The mixture A₁₀B₅ in a three-dimensional trap, with Gaussian forces

Ten bosons A of mass 1 and five bosons B of mass 1 move in ℝ³, each with p²/2m + ½mx² (ħ = ω = 1). A pair at distance r has V = −0.1 exp(−r²) for AA, V = 0.1 exp(−r²) for AB and V = 0.1 exp(−r²) for BB. E is the ground-state energy.

Bounds, including those on the pairs' levels, are rounded outwards (lower ones down, upper ones up). The gap and percentages come from the printed numbers.

The total mass is 10 + 5 = 15. Post's identity makes H − 3/2 a sum of pair terms ½wp² + ½kr² + V, with k = mm′/15 and w = (m + m′)²/(15mm′). Bazley's projection certifies their levels.
pair | number | k | w | √(wk) | first order | level ≥
AA | 45 | 1/15 | 4/15 | 0.1333 | 0.2000 − 0.0192 | 0.1793
AB | 50 | 1/15 | 4/15 | 0.1333 | 0.2000 + 0.0192 | 0.2179
BB | 10 | 1/15 | 4/15 | 0.1333 | 0.2000 + 0.0192 | 0.2179
So E ≥ 1.5 + 45 × 0.1793 + 50 × 0.2179 + 10 × 0.2179 = 22.6425.

The internal kinetic energy of A₁₀ and B₅ can be reshared, since any normalized mix of pᵢ − P/N, pⱼ − P′/N′ and two species' relative momentum is conjugate to r, with P and P′ their total momenta. A share s from N bosons of total mass M gives like pairs w = 4s/M, and n unlike pairs √w = Σ√(s(N − 1)²/Mn) + √((M + M′)²/15MM′n). A gives 0.75 (was 2/3) to AA and 0.25 (was 1/3) to AB; B gives 0.66 (was 2/3) to AB and 0.34 (was 1/3) to BB (0.16 s to optimize).
pair | w, rounded down | √(wk) | first order | level ≥
AA | 0.75 × 2/5 ≥ 0.30000 | 0.1414 | 0.2121 − 0.0181 | 0.1927
AB | [√(0.25 × 81/500) + √(0.66 × 8/125) + √(3/500)]² ≥ 0.23447 | 0.1250 | 0.1875 + 0.0205 | 0.2065
BB | 0.34 × 4/5 ≥ 0.27200 | 0.13466 | 0.2020 + 0.0191 | 0.2197
Now E ≥ 1.5 + 45 × 0.1927 + 50 × 0.2065 + 10 × 0.2197 = 22.6935.

From above take exp(−½Σar²), with a = 0.074 for AA, 0.06 for AB and 0.061 for BB. A pair has ⟨r²⟩ = (3/2)R and ⟨exp(−r²)⟩ = (1 + R)^(−3/2), where R is its resistance in a network of conductances a. Modes within A have stiffness 10 × 0.074 + 5 × 0.06 = 1.04 and within B have stiffness 10 × 0.06 + 5 × 0.061 = 0.905. Energies are rounded up.
pair | R | (3/4)a(1/m + 1/m′) | (3/4)kR | ⟨V⟩ | all such pairs
AA | 2/1.04 ≈ 1.92308 | 0.111000 | 0.096154 | −0.020009 | 8.421525
AB | (9/10)/1.04 + (4/5)/0.905 + 1/3.000 ≈ 2.0827 | 0.090000 | 0.104135 | 0.018476 | 10.630550
BB | 2/0.905 ≈ 2.209945 | 0.091500 | 0.110498 | 0.017389 | 2.193870
With the centre of mass, E ≤ 22.7460.

So 22.6935 ≤ E ≤ 22.7460. The gap 0.0525 is 2.6% of the trial state's Σ|⟨V⟩| = 2.00, and resharing closed 49% of Post's. Gaussians of the unrounded widths overshoot the reshared levels by totals of 0.0200 for AA, 0.0273 for AB and 0.0050 for BB, leaving 0.0002 for the trial state's extra kinetic energy and rounding. Repulsion wins, as E is above the free 22.5.

Changing only AB gives:
V for AB | A's share to AB | Post | reshared | upper
−0.1 exp(−r²) | 0.33 | 20.712 | 20.741 | 20.788
0.05 exp(−r²) | 0.27 | 22.207 | 22.246 | 22.277
0.2 exp(−r²) | 0.23 | 23.422 | 23.525 | 23.647